Partition function of an Ising spin glass on a preferential-attachment graph

Spins σ = ±1 on sites a to k have H = −ΣJσσ′ over 18 bonds.
J = 1: ac, ag, bc, bd, be, bf, bh, bk, cd, cf
J = −1: ah, bi, bj, ce, cj, dg, gi, ik
Bound ln Z at kT = 2.

Bounds are rounded outwards (lower ones down, upper ones up), and the gaps between them come from the printed numbers.

As a trial state, keep only the tree ag, ah, bc, bk, cd, ce, cf, cj, gi, ik. Correlations multiply along it, with t = tanh(1/2) = 0.4621, so the other bonds' J⟨σσ⟩ are: ac via gikb, t⁵; bd via c, t²; be via c, −t²; bf via c, t²; bh via kiga, −t⁵; bi via k, t²; bj via c, t²; dg via cbki, −t⁵. Gibbs–Bogoliubov adds (3t² − t⁵)/T to 11 ln 2 + 10 ln cosh(1/2), so ln Z ≥ 9.135. Retuning the tree's correlations gives 9.494, with bc moving most, to 0.92.

If a random tree contains each bond with probability ρ, then H is the mean of tree models with couplings J/ρ, and convexity bounds ln Z from above. With the two trees
ag, bd, be, bh, bk, ce, cf, cj, gi, ik
ac, ah, bc, be, bf, bi, bj, cd, dg, ik
equally likely, ln Z ≤ 11 ln 2 + 8 ln cosh(1) + 2 ln cosh(1/2) ≤ 11.336. Over all 3,896 spanning trees, ρ is the effective resistance: it runs from 140/487 on bc to 627/974 on ah. That gives 11.275.

Any n sites can hold Σρ ≤ n − 1, and within that limit the best ρ evens out |J|/ρ. The densest part is the whole graph, with Σ|J| = 18 for ten tree bonds. So ln Z ≤ 11 ln 2 + 10 ln cosh(9/10) ≤ 11.223, whatever the signs.

Splitting Z by the relative signs of some spins merges them into one, which feels the sum of their fields. Each line bounds one branch's ln Z with its own best ρ, after any constant ΣJσσ′/T among the merged spins.
b = c: field a + 2d + 2f + h − i − 2j + k; 1/2 + 10 ln 2 + 3 ln cosh(1) + 5 ln cosh(9/10) ≤ 10.532
b = −c: field −a + 2e + h − i + k; −1/2 + 10 ln 2 + ln cosh(1) + 5 ln cosh(4/5) + ln cosh(1/2) ≤ 8.440
b = c = g: field 2a + d + 2f + h − 2i − 2j + k; 1/2 + 9 ln 2 + 6 ln cosh(1) + ln cosh(1/2) ≤ 9.462
b = c = −g: field 3d + 2f + h − 2j + k; 1/2 + 9 ln 2 + ln cosh(3/2) + 2 ln cosh(1) + 4 ln cosh(1/2) ≤ 8.942
b = −c = g: field −d + 2e + h − 2i + k; −1/2 + 9 ln 2 + 3 ln cosh(1) + 3 ln cosh(1/2) ≤ 7.401
b = −c = −g: field −2a + d + 2e + h + k; −1/2 + 9 ln 2 + 3 ln cosh(1) + 3 ln cosh(1/2) ≤ 7.401
b = c = g = a: field d + 2f − 2i − 2j + k; 3/2 + 8 ln 2 + 4 ln cosh(1) + ln cosh(1/2) ≤ 8.901
b = c = g = −a: field d + 2f + 2h − 2i − 2j + k; −1/2 + 8 ln 2 + 5 ln cosh(1) + ln cosh(1/2) ≤ 7.335
b = c = −g = a: field 3d + 2f − 2j + k; 1/2 + 8 ln 2 + ln cosh(3/2) + 2 ln cosh(1) + 2 ln cosh(1/2) ≤ 8.009
b = c = −g = −a: field 3d + 2f + 2h − 2j + k; 1/2 + 8 ln 2 + ln cosh(3/2) + 3 ln cosh(1) + 2 ln cosh(1/2) ≤ 8.443
b = −c = g = a: field −d + 2e − 2i + k; −1/2 + 8 ln 2 + 3 ln cosh(1) + ln cosh(1/2) ≤ 6.467
b = −c = g = −a: field −d + 2e + 2h − 2i + k; −1/2 + 8 ln 2 + 4 ln cosh(1) + ln cosh(1/2) ≤ 6.901
b = −c = −g = a: field d + 2e + k; −3/2 + 8 ln 2 + ln cosh(1) + 3 ln cosh(1/2) ≤ 4.840
b = −c = −g = −a: field d + 2e + 2h + k; 1/2 + 8 ln 2 + 2 ln cosh(1) + 3 ln cosh(1/2) ≤ 7.274
The table sums Z over these branches and those of further splits, giving each its own retuned tree for the lower bound. The spins are picked greedily for the upper bound, in an untimed search. Gaps are relative to ln Z − 11 ln 2, which by enumeration is 2.242.
spins merged | ln Z ≥ | ln Z ≤ | gap | time
bc | 9.640 | 10.649 | 45% | 0.08 s
bcg | 9.829 | 10.077 | 11% | 0.09 s
bcga | 9.855 | 9.890 | 1.6% | 0.1 s
bcgai | 9.866 | 9.867 | 0.045% | 0.04 s

Of five rings of 3 bonds, bce is frustrated; of nine rings of 4 bonds, acbh, acdg, bdce, bdgi, becf and becj are frustrated. Enumeration gives the levels −12 (×12), −10 (×28), −8 (×76), −6 (×156), … and ln Z = 9.867. Bethe's choice ρ = 1 gives 9.787, which the bounds already show to be too low. At other temperatures, without branching, ln Z is bounded as follows.
T | tree ≥ | exact | reweighted ≤
8 | 7.70 | 7.77 | 7.88
4 | 8.00 | 8.21 | 8.61
1 | 14.49 | 14.87 | 18.97
1/2 | 26.12 | 26.53 | 36.71